Casimir inequalities for the spin-½ Heisenberg chain with pendant triangles

Each cell n ∈ ℤ has spins aₙ, bₙ and cₙ of length ½ (ħ = 1), and

H = Σₙ [aₙ·aₙ₊₁ + aₙ·bₙ + aₙ·cₙ + bₙ·cₙ].

Bound the ground-state energy per cell, e, in exact rationals by adding angular momenta.

Bounds are rounded outwards (lower ones down, upper ones up). The gap and percentages come from the printed bounds.

Averaged over n, let x = ⟨aₙ·aₙ₊₁⟩, y = ⟨aₙ·bₙ + aₙ·cₙ⟩/2 and z = ⟨bₙ·cₙ⟩, so that e = x + 2y + z. A block here is two groups of spins, with one coupling inside each and one between them. The pairs in a group of total length A add up to [A(A + 1) − Σs(s + 1)]/2, and groups of lengths A ≥ B have a scalar product in [−B(A + 1), AB]. A block's lowest level, averaged over its images under the lattice's symmetries, is a linear inequality on the means, and a linear program combines these.

Single bonds give x ≥ −3/4, y ≥ −3/4 and z ≥ −3/4, so e ≥ −3/4 − 3/2 − 3/4 = −3.

Blocks of three spins:
- a₂·(a₁ + a₃) ≥ −½×(1 + 1), so x ≥ −1/2 (the last optimum had −3/4).
- (a₁ + b₁ + c₁)² ≥ 3/4 (spin ½ or more) puts its three pairs' sum at or above (3/4 − 3×3/4)/2, so 2y + z ≥ −3/4 (was −9/4).
Then e = x + (2y + z) ≥ −1/2 − 3/4 = −5/4 = −1.25. An optimal point is x = −1/2, y = 0, z = −3/4. Such blocks of four, five or six gain nothing in x, y and z alone.

All two-group blocks of up to six among seven consecutive spins (ordered a₁, b₁, c₁, a₂, …), with 10 unknowns, stay at −5/4.

From above, take products of blocks in which two groups at full length are coupled to their least total spin. The projection theorem gives the moments, and a bond between blocks has their product. Periods of 1, 2 and 3 cells were searched.
- Single spins, repeated every two cells: point a₁, c₁, b₂, c₂ up and b₁, a₂ down. Then x = −1/4, y = (−3×1/4 + 1/4)/4 = −1/8 and z = (−1/4 + 1/4)/2 = 0, so e ≤ −1/2 = −0.5.
- Pairs, repeated every two cells: couple a₁ with a₂ to a singlet, so that ⟨a₁·a₂⟩ = −3/4; likewise b₁ with c₁; likewise b₂ with c₂. Then x = (−3/4 + 0)/2 = −3/8, y = 0 and z = −3/4, so e ≤ −9/8 = −1.125.
- Up to five spins: nothing lower was found.

Numerically, locally translation-invariant density matrices on 11 spins certify e ≥ −1.25001 (0.8 s for the best cluster tried), and a matrix-product state of bond dimension 32 certifies e ≤ −1.193 (1 s). The gap between the rational bounds −5/4 and −9/8 is 0.125, about 10% of |e| ≈ 1.193.

The matrix-product state has x = −0.443, y = 0.000 and z = −0.750 (uncertified). Its excess over −5/4, which includes its own error, is the sum of each inequality's slack times its multiplier:

inequality | slack | multiplier | product
x ≥ −1/2 | 0.057 | 1 | 0.057
2y + z ≥ −3/4 | 0.000 | 1 | 0.000

These products, from the rounded means, add up to 0.057.

With coupling J on the z bonds, e = x + 2y + Jz. Other blocks then matter too:
- a₂·(a₁ + b₂ + c₂ + a₃) ≥ −½×(2 + 1), so x + y ≥ −3/4.
- a₁·(b₁ + c₁ + a₂) ≥ −½×(3/2 + 1), so x + 2y ≥ −5/4.

J | optimal x, y, z | e ≥
0 to 1/2 | −1/4, −1/2, 1/4 | −5/4 + (1/4)J
1/2 to 1 | −1/2, −1/4, −1/4 | −1 − (1/4)J
1 to 4 | −1/2, 0, −3/4 | −1/2 − (3/4)J